Classical Heisenberg spins on the simple cubic lattice, with J₁, J₂, J₃ and J₆

The infinite simple cubic lattice consists of the integer points (x, y, z), with metric R² = x² + y² + z². Each site has a classical unit vector S in three dimensions, and H = Σ J Sᵢ·Sⱼ, counting each pair once, with couplings labelled by symmetry class.

class | R² | example | pairs per site
1 | 1 | (0,0,0) to (1,0,0) | 3
2 | 2 | (0,0,0) to (1,1,0) | 6
3 | 3 | (0,0,0) to (1,1,1) | 4
6 | 6 | (0,0,0) to (2,1,1) | 12

Bound the ground-state energy per site, E₀, for (J₁, J₂, J₃, J₆) = (8, 2, 1, −3), (4, −1, 2, 1), (20, 11, −4, −1) and (5, 1, −5, −5).

Lower bounds given as decimals are rounded down. Gaps come from the printed bounds.

The Luttinger–Tisza method relaxes |S| = 1 on every site to ⟨|S|²⟩ = 1 on average. The energy is then a quadratic form in Fourier modes, so E₀ ≥ min λ(k), where λ is Λ = ½ Σ J e^(ik·r), summed over the separations r. Here k·r = ux + vy + wz.
Λ = J₁(cos u + cos v + cos w) + 2J₂(cos u cos v + cos u cos w + cos v cos w) + 4J₃ cos u cos v cos w + 4J₆(cos 2u cos v cos w + cos u cos 2v cos w + cos u cos v cos 2w)

Symmetric points of the zone give:
k₁ = (0°, 0°, 0°): 3J₁ + 6J₂ + 4J₃ + 12J₆
k₂ = (180°, 0°, 0°): J₁ − 2J₂ − 4J₃ − 4J₆
k₃ = (180°, 180°, 0°): 4J₃ − J₁ − 2J₂ − 4J₆
k₄ = (180°, 180°, 180°): 6J₂ + 12J₆ − 3J₁ − 4J₃

For (8, 2, 1, −3), in terms of each class's mean C = ⟨Sᵢ·Sⱼ⟩, the energy per site is E = 24C₁ + 12C₂ + 4C₃ − 36C₆ ≥ −76. A squared sum of the spins a, b, c, … of a cluster is never negative, and averaging it over the cluster's symmetry images constrains these means. Brackets give the classes of its pairs. Elaborate squares can do better than simple ones, but are listed only where they match the best bound from λ.
On the right triangle a (0,0,0), b (1,0,0), c (0,1,0) [ab, ac in class 1; bc in 2], ⟨|2a + b + c|²⟩ = 6 + 8C₁ + 2C₂, so L₁ = 3 + 4C₁ + C₂ ≥ 0.
On the triangle a (2,1,0), b (1,2,0), c (0,0,1) [ab in 2; ac, bc in 6], ⟨|a + b − 2c|²⟩ = 6 + 2C₂ − 8C₆, so L₂ = 3 + C₂ − 4C₆ ≥ 0. So E + 52 = 6L₁ + 6L₂ + 4(1 + C₃) + 12(1 − C₆) ≥ 0.
In floating point, λ = 4, 12, 4, −52 at the symmetric points. The least found is −52, at k₄.
Collinear spins at azimuth k·r on the site at r, with k = (180°, 180°, 180°), all at polar angle 90° (as whenever none is given), have C = (−1, 1, −1, 1) and E = −52. So E₀ = −52. Relative to the size of the upper bound, the gaps were 46% (bonds) and 0 (squares). The lower bound used only ⟨|S|²⟩ = 1, so it holds for every mode. The uniform mode has eigenvalue 4, so at magnetization M, E ≥ −52 + 56M², and a field h ≥ 112, which adds −hM, saturates the spins.

For (4, −1, 2, 1), E = 12C₁ − 6C₂ + 8C₃ + 12C₆ ≥ −38.
On the tetrahedron a (0,0,0), b (1,0,0), c (0,1,0), d (−1,−1,1) [ab, ac in 1; bc in 2; ad in 3; bd, cd in 6], L₃ = ⟨|2a + b + c + d|²⟩ = 7 + 8C₁ + 2C₂ + 4C₃ + 4C₆ ≥ 0.
On the centred triangle a (0,1,−1), b (−1,−1,0), c (0,0,0), d (1,0,1) [ac, bc, cd in 2; ab, ad, bd in 6], ⟨|a + b − c + d|²⟩ = 4 − 6C₂ + 6C₆, so L₄ = 2 − 3C₂ + 3C₆ ≥ 0.
On the sites of L₄, L₅ = ⟨|a + b − 2c + d|²⟩ = 7 − 12C₂ + 6C₆ ≥ 0.
On the parallelogram a (−1,0,0), b (0,0,0), c (0,1,1), d (1,1,1) [ab, cd in 1; bc in 2; ac, bd in 3; ad in 6], ⟨|a + b + c + d|²⟩ = 4 + 4C₁ + 2C₂ + 4C₃ + 2C₆, so L₆ = 2 + 2C₁ + C₂ + 2C₃ + C₆ ≥ 0. So E + 17 = L₃ + (2/3)L₄ + (2/3)L₅ + 2L₆ ≥ 0.
Here λ = 26, −6, 2, −14 at the symmetric points. A numerical search suggests the line k = (180°, 180°, q). Along it, with t = cos q, λ = 8t² + 8t − 14, which is least at t = −1/2, where it is −16. The least found is −16, at k = (180°, 180°, 120°). A grid of N steps along each reciprocal period misses at most B(2π/N)²/8, where B sums bounds on Λ's second derivatives in those phases. With B = 120, the grids N = 8, 64, 8192 (refined only where needed, in interval arithmetic) have the least λ = −15.6569, −15.9935, −16.0000, and so prove E₀ ≥ −25.0, −16.14, −16.0001, in 0.4 s.
Coplanar spins with k = (180°, 180°, 120°) have C = (−5/6, 2/3, −1/2, 1/6) and E = −16. So −16.0001 ≤ E₀ ≤ −16. The gaps were 138% (bonds), 6.3% (squares) and 0.00063% (Luttinger–Tisza, all from the grid and rounding).

For (20, 11, −4, −1), E = 60C₁ + 66C₂ − 16C₃ − 12C₆ ≥ −154.
On the square a (0,0,0), b (1,0,0), c (0,1,0), d (1,1,0) [ab, ac, bd, cd in 1; ad, bc in 2], ⟨|a + b + c + d|²⟩ = 4 + 8C₁ + 4C₂, so L₇ = 1 + 2C₁ + C₂ ≥ 0.
On the regular tetrahedron a (0,0,0), b (1,1,0), c (1,0,1), d (0,1,1) [all pairs in class 2], ⟨|a + b + c + d|²⟩ = 4 + 12C₂, so L₈ = 1 + 3C₂ ≥ 0.
On a (−1,−1,−1), b (0,0,0), c (1,0,0), d (0,1,0), e (0,0,1) [bc, bd, be in 1; cd, ce, de in 2; ab in 3; ac, ad, ae in 6], ⟨|2b + c + d + e − a|²⟩ = 8 + 12C₁ + 6C₂ − 4C₃ − 6C₆, so L₉ = 4 + 6C₁ + 3C₂ − 2C₃ − 3C₆ ≥ 0. So E + 54 = 18L₇ + 12L₈ + 4L₉ + 8(1 − C₃) ≥ 0.
Here λ = 98, 18, −54, 10 at the symmetric points. The least found is −54, at k₃.
Collinear spins with k = (180°, 180°, 0°) have C = (−1/3, −1/3, 1, −1/3) and E = −54. So E₀ = −54. The gaps were 185% (bonds) and 0 (squares).

For (5, 1, −5, −5), E = 15C₁ + 6C₂ − 20C₃ − 60C₆ ≥ −101.
On the tetrahedron a (0,0,0), b (0,1,0), c (2,0,1), d (1,2,1) [ab in 1; bd in 3; ac, cd in a further class 5, with R² = 5; ad, bc in 6], ⟨|a + b − c − d|²⟩ = 4 + 2C₁ − 2C₃ − 4C₆, so L₁₀ = 2 + C₁ − C₃ − 2C₆ ≥ 0. So E + 59 = 6L₂ + 15L₁₀ + 5(1 − C₃) + 6(1 − C₆) ≥ 0.
Here λ = −59, 43, −7, −49 at the symmetric points. The least found is −59, at k₁.
Collinear spins with k = (0°, 0°, 0°) have C = (1, 1, 1, 1) and E = −59. So E₀ = −59. The gaps were 71% (bonds) and 0 (squares).